Moment bounds for a dimer of face-sharing t₂g ions with nine electrons

The cluster has six orbitals and nine electrons, with model parameters in eV:
- ions A and B: orbitals a, e and e′ at ε = 0, with e and e′ raised by 0.5; U = 2.5, J = 0.5
Each atom has Σ εᵢnᵢ + U Σ nᵢ↑nᵢ↓, plus Kanamori's (U − 5J/2)nᵢnⱼ − 2J Sᵢ·Sⱼ + J(c†ᵢ↑c†ᵢ↓cⱼ↓cⱼ↑ + h.c.) for each pair of its orbitals. The hopping −t Σσ (c†ᵢσ cⱼσ + h.c.) has t = 0.6 for A(a)–B(a); t = −0.15 for A(e)–B(e) and A(e′)–B(e′).

E(S) is this finite model's lowest energy with total spin S, measured from 26 eV, the rounded minimum without hopping. Do high-degree operators on single atoms or bilinears between atoms give the better lower bound?

Bounds are rounded outwards (lower ones down, upper ones up, after a tiny safety margin that can shift even round values). Gaps and percentages come from the printed numbers, and those marked ≤ are rounded up.

Writing n(s) for n electrons with spin s, the interacting atoms have these lowest energies at and near their fillings:
- A and B: 3(1/2) at 5.293; 3(3/2) at 4; 4(0) at 10.5; 4(1) at 9.5; 5(1/2) at 16.5; 6(0) at 24.5

Without hopping, a lowest state has 4(1) on A and 5(1/2) on B, at 9.5 + 16.5. With it, numerical eigenvectors give E(1/2) ≤ −0.1281 and E(3/2) ≤ −0.2287. For certified lower bounds we minimize ⟨H⟩ over symmetric moments that make ⟨X†Y⟩ positive semidefinite for X and Y in one list for the whole cluster, in a state annihilated by Σnᵢ − 9, by the total Sᶻ − S and S⁺, and by operators that lead to an impossible sector. The list always has 1, c, c† and the bilinears within each atom.

One route adds the bilinears between atoms, which gives the D, Q and G conditions. The other makes each interacting atom's density matrix positive, and adds the spin-½ parts of its cubic operators c†cc and quintic ones c†c†ccc, with adjoints, in which just one orbital, a hopping one, appears an odd number of times. For example, with A's orbitals numbered in order, the commutator of c₁↑ with that atom's energy is 2.5n₁↓c₁↑ + n₂↑c₁↑ + 1.5n₂↓c₁↑ − 0.5S⁻₂c₁↓ + 0.5c†₁↓c₂↓c₂↑ + n₃↑c₁↑ + 1.5n₃↓c₁↑ − 0.5S⁻₃c₁↓ + 0.5c†₁↓c₃↓c₃↑. Spin dressing adds Sᶻc↑ + S⁻c↓, with an ion's spin and another atom's hopping electron.

constraints | moments for each S | seconds | E(1/2) ≥ | E(3/2) ≥ | gap/|E(3/2)|
atomic density matrices | 106, 106 | 0.2 | −0.451 | −0.401 | 75%
those + cubic | 216, 216 | 0.7 | −0.389 | −0.2944 | 29%
those + cubic + quintic | 1254, 1254 | 17 | −0.337 | −0.2629 | 15%
DQG | 96, 96 | 0.3 | −0.315 | −0.2713 | 19%
DQG + atomic density matrices | 134, 134 | 0.9 | −0.1454 | −0.2567 | 12%
both routes | 1260, 1260 | 26 | −0.1359 | −0.2305 | 0.79%
both + spin dressing | 1368, 1368 | 35 | −0.1354 | −0.2301 | 0.61%

For the quartet, which hopping takes down to −0.229 eV, the two routes do about equally well. The trial states put the doublet 100.6 meV above the quartet, and the table proves at least 93.3 meV. These are some uncertified optimal moments for S = 3/2, each rounded on its own, where a hop is Σσ (c†c + h.c.).

mean of | first row | with cubic | DQG | last row | trial state, symmetrized
electrons in A(a) | 1.500 | 1.633 | 1.722 | 1.515 | 1.500
electrons in A(e) | 1.500 | 1.433 | 1.389 | 1.493 | 1.500
spin squared on A | 1.375 | 1.375 | 1.348 | 1.386 | 1.387
hop A(a)–B(a) | 1.000 | 0.723 | 0.473 | 0.916 | 0.944
hop A(e)–B(e) | −1.000 | −0.757 | −0.528 | −0.704 | −0.704
spin product of A and B | 0.500 | 0.500 | 0.527 | 0.489 | 0.488

Scaling every hopping changes the comparison as follows.

S | factor | E(S) ≤ | with cubic | gap | DQG | gap
1/2 | 0.25 | −0.0220 | −0.0635 | 189% | −0.255 | 1059%
1/2 | 0.5 | −0.0506 | −0.1312 | 159% | −0.267 | 428%
1/2 | 2 | −0.7029 | −1.304 | 86% | −0.7837 | 11%
1/2 | 4 | −3.1917 | −3.440 | 7.8% | −3.2021 | 0.33%
3/2 | 0.25 | −0.037499 | −0.037505 | ≤0.02% | −0.1101 | 194%
3/2 | 0.5 | −0.074999 | −0.075001 | ≤0.01% | −0.1390 | 85%
3/2 | 2 | −1.0367 | −1.0519 | 1.5% | −1.0462 | 0.92%
3/2 | 4 | −2.7481 | −2.7516 | 0.13% | −2.7504 | 0.084%